Bounds on BeH₄⁶⁺ (square pyramid, R = 1.5 bohr) carried over from other molecules

Two electrons move in the continuum around fixed nuclei: Be is the apex of a square pyramid with every edge R, and H(1), H(2), H(3) and H(4) go round its base, where R = 1.5. In atomic units Ĥ = h₁ + h₂ + 1/r₁₂, with h = −∇²/2 − 4/r_Be − 1/r_H(1) − 1/r_H(2) − 1/r_H(3) − 1/r_H(4). Energies omit the nuclear repulsion, 4·1/1.5 + 4·4/1.5 + 2·1/2.121 ≈ 14.276. The point group is C4v, with Be at (0, 0, 0.53) and H(1) at (1.06, 0, −0.53) and the others placed by symmetry. How well do certified results for other charges and sizes bound the energy E of its lowest singlet and triplet, with no new integral?

Bounds are rounded outwards (lower ones down, upper ones up), with L/κ and its weighted sum rounded down. Percentages come from the printed numbers.

Let another molecule have the certified lower bound L, and fit on some of these centres when enlarged κ times. Scaling gives κT − ΣZ/r + 1/r₁₂ ≥ L/κ with its charges Z, where T is the kinetic energy. Averaging over equivalent placings shares those charges out. From a library of solved molecules of comparable charge and size, a linear program picks some, with weights w that use no more repulsion than Ĥ has (Σw ≤ 1), and leave a share t = 1 − Σwκ ≥ 0 of T. If charges totalling z are missing once w is rounded down, they and tT are bounded like a hydrogenic atom, which costs z²/t for singlets and 5z²/(8t) for triplets. Then E is at least Σ wL/κ less that cost. Each row names a molecule, its charges and the centres that it is put on, and κ is the first two centres' distance here over that in the molecule (rounded up if irrational). The linear program is run with molecules of up to two, four and then five centres, and a run is left out if it closes under a tenth of the remaining gap to the direct upper bound below.

singlets of diatomics | L | κ | Z at Be | Z at H(1) | L/κ | w
Be₂⁶⁺ (4, 4) on Be, H(1) | −20.757 | 1.5/1.5 = 1 | 4 | 1 | −20.757 | 1
weighted sum |  | 1 | 4 | 1 | −20.7570 | 1

No charge is missing, so E ≥ −20.7570.

singlets of up to three centres | L | κ | Z at Be | Z at H(1) | L/κ | w
BeHe₂⁶⁺ (2, 4, 2) on H(1), Be, H(3) | −19.041 | 1.5/1.5 = 1 | 4 | 1 | −19.041 | 1
weighted sum |  | 1 | 4 | 1 | −19.0410 | 1

No charge is missing, so E ≥ −19.0410. From above, the library's best singlet trial function for this shape, that of LiH₄⁵⁺ (3, 1, 1, 1, 1) on Be, H(1), H(2), H(3), H(4), with κ = 1, has T ≤ 7.010, 1/r₁₂ ≤ 1.508 and Σ1/r ≥ 5.205 at Be and 1.413 at H(1)/H(2)/H(3)/H(4), so E ≤ 7.010 + (1.508 − 4·5.205 − 4·1.413) ≤ −17.954.

triplets of diatomics | L | κ | Z at Be | Z at H(1) | L/κ | w
Be₂⁶⁺ (4, 4) on Be, H(1) | −20.686 | 1.5/1.5 = 1 | 4 | 1 | −20.686 | 1
weighted sum |  | 1 | 4 | 1 | −20.6860 | 1

No charge is missing, so E ≥ −20.6860.

triplets of up to three centres | L | κ | Z at Be | Z at H(1) | L/κ | w
BeHe₂⁶⁺ (2, 4, 2) on H(1), Be, H(3) | −15.784 | 1.5/1.5 = 1 | 4 | 1 | −15.784 | 1
weighted sum |  | 1 | 4 | 1 | −15.7840 | 1

No charge is missing, so E ≥ −15.7840. From above, the library's best triplet trial function for this shape, that of LiH₄⁵⁺ (3, 1, 1, 1, 1) on Be, H(1), H(2), H(3), H(4), with κ = 1, has T ≤ 6.277, 1/r₁₂ ≤ 0.706 and Σ1/r ≥ 3.869 at Be and 1.571 at H(1)/H(2)/H(3)/H(4), so E ≤ 6.277 + (0.706 − 4·3.869 − 4·1.571) ≤ −14.777.

Solving this system directly shows the losses. In brackets is each bound's distance from the direct upper bound, relative to the ionization energy (the ion's ground energy, from a separate trial function, less this level's upper bound: −10.681 + 19.031 = 8.350 for ¹A₁, −10.681 + 15.310 = 4.629 for ³A₁):

spin | direct enclosure | direct, without electron repulsion | carried lower bounds | carried upper bound
singlet | [−19.0319346, −19.0319135] | −21.364 (28%) | −20.7570 (21%), −19.0410 (0.11%) | −17.954 (13%)
triplet | [−15.311167, −15.310872] | −16.145 (18%) | −20.6860 (116%), −15.7840 (10%) | −14.777 (12%)

The carried bounds alone put the triplet at least 2.1700 above the singlet.